Enclosing the natural occupation numbers of 3-nitroaniline

3-Nitroaniline, C₆H₆N₂O₂, has the SMILES Nc1cccc([N+](=O)[O-])c1, whose order numbers its heavy atoms. It is held planar, with these (y, z) in Å: N1 (1.57, 2.09), C2 (0.59, 1.13), C3 (−0.78, 1.48), C4 (−1.77, 0.50), C5 (−1.44, −0.86), C6 (−0.08, −1.19), N7 (0.30, −2.61), O8 (1.50, −2.88), O9 (−0.60, −3.45), C10 (0.93, −0.24), H on N1 (2.54, 1.85), H on N1 (1.33, 3.07). The other hydrogens lie on the outer bisectors, with C–H = 1.09 Å. Ĥ is the Coulomb Hamiltonian of 8 of its 12 valence π electrons (64 electrons in all are frozen) in 8 orbitals: π₃² π₄² π₅² π₆² of Hartree–Fock (RHF) in 6-31G, and the 4 virtual π combinations closest to the STO-3G space. Its rounded integrals define a finite-basis problem, not the continuum one. Energies are in mEh, with totals counted from E(RHF) = −488.983 Eh. The Fock levels are π₃ −475 (41% on N1), π₄ −439 (51% on O9), π₅ −376 (27% each on C3 and C4), π₆ −312 (25% each on C5 and N1), π₇ 92 (31% on N7), π₈ 212 (33% on C4), π₉ 230 (25% on C6) and π₁₀ 431 (18% on C2). Percentages are uncertified weights of orbitals on atoms and, below, of vectors in excitations i → a of the RHF determinant (only the largest are listed).

ψ is the lowest of 1764 ¹A′ states (in Cs), and n₁ ≥ … ≥ n₈ are the eigenvalues of its spin-summed one-electron density matrix. Given sharp floors L under its energy and β under the next level, bound them from the energies E and occupations of trial states φ: configuration interaction truncated by excitation rank. Bounds are rounded outwards. Widths are taken from the printed bounds; other table entries, intermediate steps and diagnostics use unrounded values.

As an exception, sums of occupations come from their rounded bounds. The margin (±) from Weyl's inequality is rounded up.

The second ¹A′ level (48% π₆ → π₇), rounded down, is β = 150. A verified Cholesky factorization of Ĥ − β plus a rank-one term proves that only ψ lies below it (this step needs the whole matrix, and is not timed below). A converged Temple bound gives L ≈ −85.597. By Eckart, the angle between φ and ψ has sin²θ ≤ (E − L)/(β − L). Half of any orbital's occupation is a probability, sin²α, and no measurement separates two states by more than their angle, so α moves by at most θ. By min–max this holds for each n_k.

CISD lies 6.6333 above L, so θ ≤ arcsin √(6.6333/235.597) ≈ 0.1686. Its n₅ = 0.0942 has α = 0.2187, so ψ's lies between 2 sin²(0.2187 − θ) and 2 sin²(0.2187 + θ), in [0.005, 0.286]. Its n₄ = 1.9116 has α = 1.3590, so ψ's lies between 2 sin²(1.3590 − θ) and 2 sin²(1.3590 + θ), in [1.724, 1.997]. Weyl's inequality with the trace distance gives only n₅ = 0.0942 ± 0.336, which does not even prove it positive. The last column divides by the uncertified true n₅ = 0.113.
φ | dimension | ms to find φ | E − L | θ ≤ | true θ (uncertified) | n₄ of φ | of ψ | n₅ of φ | of ψ | width/n₅
RHF | 1 | <0.1 | 85.6 | 0.647 | 0.35 | 2 | [1.273, 2] | 0 | [0, 0.727] | 6.4
CISD | 153 | 1 | 6.63 | 0.169 | 0.078 | 1.9116 | [1.724, 1.997] | 0.0942 | [0.005, 0.286] | 2.5
CISDT | 569 | 15 | 5.58 | 0.155 | 0.069 | 1.9099 | [1.740, 1.993] | 0.0958 | [0.008, 0.269] | 2.3
CISDTQ | 1195 | 130 | 0.186 | 0.0282 | 0.0097 | 1.8940 | [1.867, 1.918] | 0.1125 | [0.087, 0.140] | 0.47
CISDTQ5 | 1611 | 390 | 0.106 | 0.0213 | 0.0072 | 1.8937 | [1.873, 1.912] | 0.1129 | [0.094, 0.134] | 0.35
CISDTQ56 | 1747 | 430 | 0.000454 | 0.00139 | 0.00037 | 1.8932 | [1.8919, 1.8945] | 0.1133 | [0.1120, 0.1147] | 0.024

With CISDTQ56's θ ≤ 0.00139:
occupation | φ's natural orbital | in φ | α | in ψ
n₁ | 85% π₃ | 1.9875 | 1.4917 | [1.98706, 1.98794]
n₂ | 83% π₅ | 1.9397 | 1.3962 | [1.9387, 1.9407]
n₃ | 72% π₆ | 1.9369 | 1.3922 | [1.9358, 1.9379]
n₄ | 99% π₄ | 1.8932 | 1.3376 | [1.8919, 1.8945]
n₅ | 97% π₇ | 0.1133 | 0.2403 | [0.1120, 0.1147]
n₆ | 91% π₈ | 0.0591 | 0.1728 | [0.0581, 0.0601]
n₇ | 90% π₉ | 0.0560 | 0.1681 | [0.0550, 0.0570]
n₈ | 98% π₁₀ | 0.0143 | 0.0847 | [0.01386, 0.01481]

The weak occupations, from n₅ on, add up to [0.2389, 0.2467], while 8 less the others gives [0.2389, 0.2466]. Between 0.02 and 1.98, a common rule for choosing active orbitals, lie n₂ to n₇, and provably no others. Lowering L by 0.1 would widen n₅ to [0.094, 0.134], by 1 to [0.060, 0.181] and by 10 to [0.002, 0.369].